The magnetization curve of the spin-½ Heisenberg branched chain

Each cell n ∈ ℤ has spins aₙ, bₙ and cₙ of length ½ (ħ = 1), and

H = H₀ − h Sᶻ_total, with H₀ = Σₙ [aₙ·cₙ + cₙ·aₙ₊₁ + 0.5 aₙ·bₙ].

Bound M, the ground state's Sᶻ per cell, for h ≥ 0.

Bounds on energies, M and h are rounded outwards (lower ones down, upper ones up). Widths come from the printed bounds.

Let e(h) be the ground-state energy per cell. At h = 0.8, the translates of

K = 0.38 a₁·c₁ + 0.62 a₂·c₂ + 0.66 c₁·a₂ + 0.34 c₂·a₃ + 0.14 a₁·b₁ + 0.36 a₂·b₂ − 0.16 aᶻ₁ − 0.56 aᶻ₂ − 0.08 aᶻ₃ − 0.26 bᶻ₁ − 0.54 bᶻ₂ − 0.42 cᶻ₁ − 0.38 cᶻ₂

add up to H. The lowest sectors of K begin at −1.098 for total Sᶻ = −½ (35 states), −1.427 for ½ (35), −1.429 for 3/2 (21) and −1.256 for 5/2 (7). So e(0.8) ≥ −1.429.

Below, L ≤ e comes in the same way from clusters of up to ten spins, with the best added operator that cancels between translates. These are separate certificates, which are not printed, and L(0.8) = −1.403 improves on the bound from K. A matrix-product state with ⟨H₀⟩ ≤ ε and magnetization m (both rounded safely) gives e ≤ U = ε − hm, rounded up. Reversing all spins shows that M ≥ 0 for h > 0. A ground state at h is a trial state at h′, so (h′ − h)M ≤ U(h) − L(h′), and the best h′ on each side gives the last column. A cluster certificate proves M = 1.5 for h > 2.152.

h | ε | m | U | L | proved M
0 | −0.9942 | 0.5 | −0.9942 | −0.9995 | within ±0.51
0.2 | −0.9942 | 0.5 | −1.0942 | −1.0986 | 0.473 to 0.513
0.4 | −0.9942 | 0.5 | −1.1942 | −1.1988 | 0.486 to 0.522
0.6 | −0.9942 | 0.5 | −1.2942 | −1.2991 | 0.491 to 0.544
0.8 | −0.9942 | 0.5 | −1.3942 | −1.403 | 0.49 to 0.72
1 | −0.8448 | 0.6718 | −1.5166 | −1.537 | 0.56 to 0.81
1.2 | −0.7544 | 0.7542 | −1.6594 | −1.68 | 0.64 to 0.89
1.4 | −0.6501 | 0.8343 | −1.8181 | −1.837 | 0.70 to 0.97
1.6 | −0.5177 | 0.9225 | −1.9937 | −2.015 | 0.78 to 1.05
1.8 | −0.3366 | 1.0287 | −2.1882 | −2.203 | 0.87 to 1.15
2 | −0.0498 | 1.1791 | −2.408 | −2.4177 | 1.02 to 1.34
2.2 | 0.625 | 1.5 | −2.675 | −2.675 | 1.5

The trial energy −0.9942 − 0.5h exceeds L(0) by at most 0.0053 and L(0.8) by at most 0.0088, so 0.5 − 0.0053/h ≤ M ≤ 0.5 + 0.0088/(0.8 − h) in between. For 0.2 ≤ h ≤ 0.6, this keeps M within 0.473 to 0.544, where 1/2 is 1/3 of saturation. The trial state at h = 0 has, averaged over n, ⟨aᶻₙ⟩ = −0.259, ⟨bᶻₙ⟩ = 0.453, ⟨cᶻₙ⟩ = 0.306, ⟨aₙ·cₙ⟩ = −0.414, ⟨cₙ·aₙ₊₁⟩ = −0.414 and ⟨aₙ·bₙ⟩ = −0.331.

At h = 0.4, the rows 0 and 0.8 give (−0.9995 + 1.1942)/0.4 ≤ M ≤ (−1.1942 + 1.403)/0.4. That interval depends on the cluster (a run of sites in the order a₁, b₁, c₁, a₂, …) as follows.

best of up to three clusters of each length, by the sum of both L | L(0) | L(0.8) | M(0.4) | width, as a part of saturation | time
c₁…c₂ | −1.083 | −1.604 | 0.27 to 1.03 | 51% | 0.04 s
c₁…a₃ | −1.076 | −1.462 | 0.29 to 0.67 | 25% | 0.06 s
a₁…c₂ | −1.056 | −1.456 | 0.34 to 0.66 | 21% | 0.1 s
c₁…c₃ | −1.013 | −1.442 | 0.45 to 0.62 | 11% | 0.1 s
c₁…a₄ | −1.011 | −1.412 | 0.458 to 0.545 | 5.8% | 0.4 s
a₁…c₃ | −1.009 | −1.409 | 0.463 to 0.537 | 4.9% | 1 s
first table (up to 10 spins) | −0.9995 | −1.403 | 0.486 to 0.522 | 2.4% | 12 s

The rounded table can't prove an exactly flat plateau, but it limits how wide one can be. A state of magnetization M has ⟨H₀⟩ ≥ L + hM for every row of the first table. To be a ground state it must lie at or below every trial energy, which is possible only between the fields listed here for chosen values of M.

M | ⟨H₀⟩ ≥ | lowest h | highest h
0 | −0.9995 | 0 | (−0.9942 + 0.9995)/0.5 ≤ 0.02
1/2 | −0.9986 | 0 | (−0.8448 + 0.9986)/(0.6718 − 0.5) ≤ 0.90
1 | −0.403 | (−0.403 + 0.6501)/(1 − 0.8343) ≥ 1.49 | (−0.0498 + 0.403)/(1.1791 − 1) ≤ 1.98